From density inequalities to an energy bound: In⁴⁴⁺

In⁴⁴⁺ (boron-like indium) has 5 electrons and a fixed nucleus, with H = Σᵢ(−½∇ᵢ² − 49/rᵢ) + W (continuum, nonrelativistic, atomic units), where W sums 1/rᵢⱼ over 10 pairs. A state with density ρ has kinetic energy T ≥ K∫ρ^(5/3) with K = 2.235 (Lieb–Thirring, with Frank, Hundertmark, Jex and Nam's constant), and ⟨W⟩ ≥ D(ρ) − C∫ρ^(4/3) with C = 1.68 (Lieb–Oxford), where D is the Hartree energy. Use them to bound In⁴⁴⁺'s lowest energy E.

Bounds are rounded outwards (lower ones down, upper ones up). Gaps and percentages come from the printed numbers.

The Hartree–Fock determinant 1s² 2s² 2p ²P° gives E ≤ −3188.7. It has T = 3188.7 against K∫ρ^(5/3) = 2172.9, and a repulsion 45.9 below its Hartree energy against the allowance C∫ρ^(4/3) = 91.7 (ρ spherically averaged). So Lieb–Thirring gives away 1015.8, or 32% of T, and Lieb–Oxford 45.8.

Without W, Lieb–Thirring gives E ≥ −1.471 × 49² × 5^(1/3) ≥ −6040, where the exact shells give −49²(2/2 + 3/8) ≥ −3301.4. To keep W, use D(ρ) ≥ ∫Vρ − D(σ), which drops D(ρ − σ) ≥ 0. Here σ is a sum of Gaussians of charges q and radii a, with the potential V = Σq erf(r/a)/r. Then E ≥ 5μ − D(σ) + ∫min[Kρ^(5/3) − Cρ^(4/3) − (49/r − V + μ)ρ], minimized over ρ at each point. With (q, a) = (0.04, 0.0013), (0.28, 0.0063), (1.12, 0.02), (3.57, 0.052) and μ = −350, E ≥ −5927. That is still 2625.6 below the bare shells.

Instead, apply Lieb–Thirring only to a share ε of T, just to tame the concave term, and keep the rest exact. As f(ρ) = εKρ^(5/3) − Cρ^(4/3) ≥ −C²ρ/(4εK), that costs about εT + 5C²/(4εK) = 3188.7ε + 1.58/ε, which suggests ε ≈ 0.022. The full bound is best at ε = 0.022, which leaves 5 electrons in h = −0.489∇² − 49/r + V − C²/(0.088K), a shift of about 14.4. Then (q, a) = (1.58, 0.02), (3.37, 0.096) gives D(σ) ≤ 158.3 (the unrounded sum of self-energies near 49.8, 47.2 and a cross term near 61.3) and, per electron, the lower bounds 1s² −1148.7, 2s² −278.4, 2p −273.4, so E ≥ −3127.6 − 158.3 = −3285.9.

A better line under f is a tangent to its convex envelope g, taken at the local value of σ: f(ρ) ≥ g(σ) + g′(σ)(ρ − σ). For ε = 0.028, g = f above ρ = (C/(2εK))³ = 2418, where the determinant has about 1.5 electrons. Now h = −0.486∇² − 49/r + V + g′(σ), with (q, a) = (0.21, 0.0099), (1.46, 0.023), (3.3, 0.098). The tables give its terms at a few radii (adding V's parts as rounded), and then its filled levels beside the unscreened ones.

r | σ | V | g′(σ)
0.02 | 11400 | 10 + 57 + 37 = 104 | 2.42
0.05 | 676 | 4.2 + 29.1 + 34.9 = 68.2 | −11.3
0.1 | 222 | 2.1 + 14.6 + 28.1 = 44.8 | −11.3
0.2 | 9.78 | 1.0 + 7.3 + 16.4 = 24.7 | −11.3

subshell | electrons | −49²/(1.944n²) | determinant's orbital energy | level ≥
1s | 2 | −1235 | −1140 | −1139.8
2s | 2 | −309 | −267 | −275.7
2p | 1 | −309 | −264 | −271.7

With D(σ) ≤ 158.9 (the unrounded sum of self-energies near 1.78, 37.0, 44.3 and cross terms near 13.8, 7.94, 54.0) and ∫[σg′(σ) − g(σ)] ≤ 16.3, E ≥ −3102.7 − 158.9 − 16.3 = −3277.9. Other shares, with σ refitted, give:

ε | constant shift: E ≥ | tangent: E ≥ | gain
0.007 | −3390.9 | −3390.8 | 0.1
0.01 | −3332.8 | −3332.7 | 0.1
0.06 | −3370.2 | −3300.1 | 70.1
0.1 | −3508.3 | −3343.2 | 165.1

Evaluating each step in the determinant splits the gap (uncertified):

step | constant, ε = 0.022 | tangent, ε = 0.028
Lieb–Oxford | 45.80 | 45.80
Lieb–Thirring on εT | 22.35 | 28.44
replacing f by a line | 27.83 | 13.88
D(ρ − σ) | 0.16 | 0.03
the rest (orbital relaxation, mesh and rounding) | 1.06 | 1.05

The pointwise, constant and tangent bounds miss the determinant by 86%, 3.0% and 2.8% of its energy. In the last, Lieb–Oxford causes 51% of the gap. The bound −3277.9 closes 21% of the bare shells' gap. Onsager's smearing, which needs no share of T, gives the best bound, E ≥ −3221.8. The pointwise, constant and tangent bounds took 0.5, 0.6 and 3 seconds, but the constant one started from the σ of Onsager's bound, which took 1.